Making a bootstrap see the offset charge of a Cooper-pair box with Josephson energy −0.5 cos φ + 2 sin 3φ

An island has H = 4(n − g)² + V in units of e²/2C, with V = −0.5 cos φ + 2 sin 3φ and offset charge g = 0.25. The phase has period 2π, and n = −i d/dφ counts Cooper pairs, with no cut-off. Bound the ground energy E₀.

Bounds, including those on the charging energy, ε and the shift, are rounded outwards (lower ones down, upper ones up). Gaps and percentages come from the printed numbers.

The charging energy is 4n² − 2n + 0.25. With u = exp(iφ), n − g has the same commutators as n, so squares alone can't prove more than the ground energy at g = 0. But charges are integers, which makes P = n(n − 1) nonnegative.

Subtracting
  0.7n(n − 1)
leaves the charging energy 3.3n² − 1.3n + 0.25, which is at least 0.1219 for all real n. Its offset can only raise the energy, so E₀ ≥ 0.1219 + min ε, where ε is the local energy of any exp F under 3.3n² + V. Take
  F = 0.14 cos φ − 0.06 sin 3φ
  ∂F = −0.14 sin φ − 0.18 cos 3φ
  ε = −0.0858 − 0.038 cos φ + 0.03234 cos 2φ + 0.08316 sin 2φ + 0.218 sin 3φ − 0.08316 sin 4φ − 0.05346 cos 6φ
A sum of squares proves ε ≥ −0.38, so E₀ ≥ −0.2581.

Level L imposes ⟨O†O⟩ ≥ 0 on products of up to L of V's exponentials, or up to L − 1 and one charge, and ⟨O†PO⟩ ≥ 0 on products of up to L − 1. The duals are checked exactly. The gap is the distance to the best upper bound, relative to the shift E₀(g) − E₀(0) ≈ 0.238.

L | free moments | lower bound without P | with P | gap | seconds
1 | 16 | −0.25 | −0.13 | 1.2 | 0.02
2 | 50 | −0.0873 | 0.1494 | 0.0090 | 0.1
3 | 86 | −0.0867880 | 0.1515431 | 2.8×10⁻⁵ | 0.8
4 | 122 | −0.08678733 | 0.15154969 | 8.4×10⁻⁸ | 3

A trial state with |n| ≤ 30 gives E₀ ≤ 0.15154971. At g = 0, the last bound without P and a similar trial state put E₀(0) in [−0.08678733, −0.08678732], so the shift lies in [0.23833701, 0.23833704]. At level 2 the heaviest term with P is about 1.6 O†PO, with O ≈ 1 + 0.5i, rounded to tenths and without any smaller terms.

kept at level 2 (selected cases) | lower bound | part of the full gain
no P | −0.0873 | 0%
only ⟨P⟩ ≥ 0 | 0.0872 | 73.7%
everything | 0.1494 | 100%

The last optimum without P has ⟨n⟩ = g and ⟨n(n − 1)⟩ = −0.17, which no integer charge allows.

As the offset varies:

g | E₀, from level 2 and a trial state
0.1 | [−0.04912, −0.04830]
0.2 | [0.0649, 0.0665]
0.3 | [0.2508, 0.2541]
0.4 | [0.487, 0.500]
0.5 | [0.625, 0.681]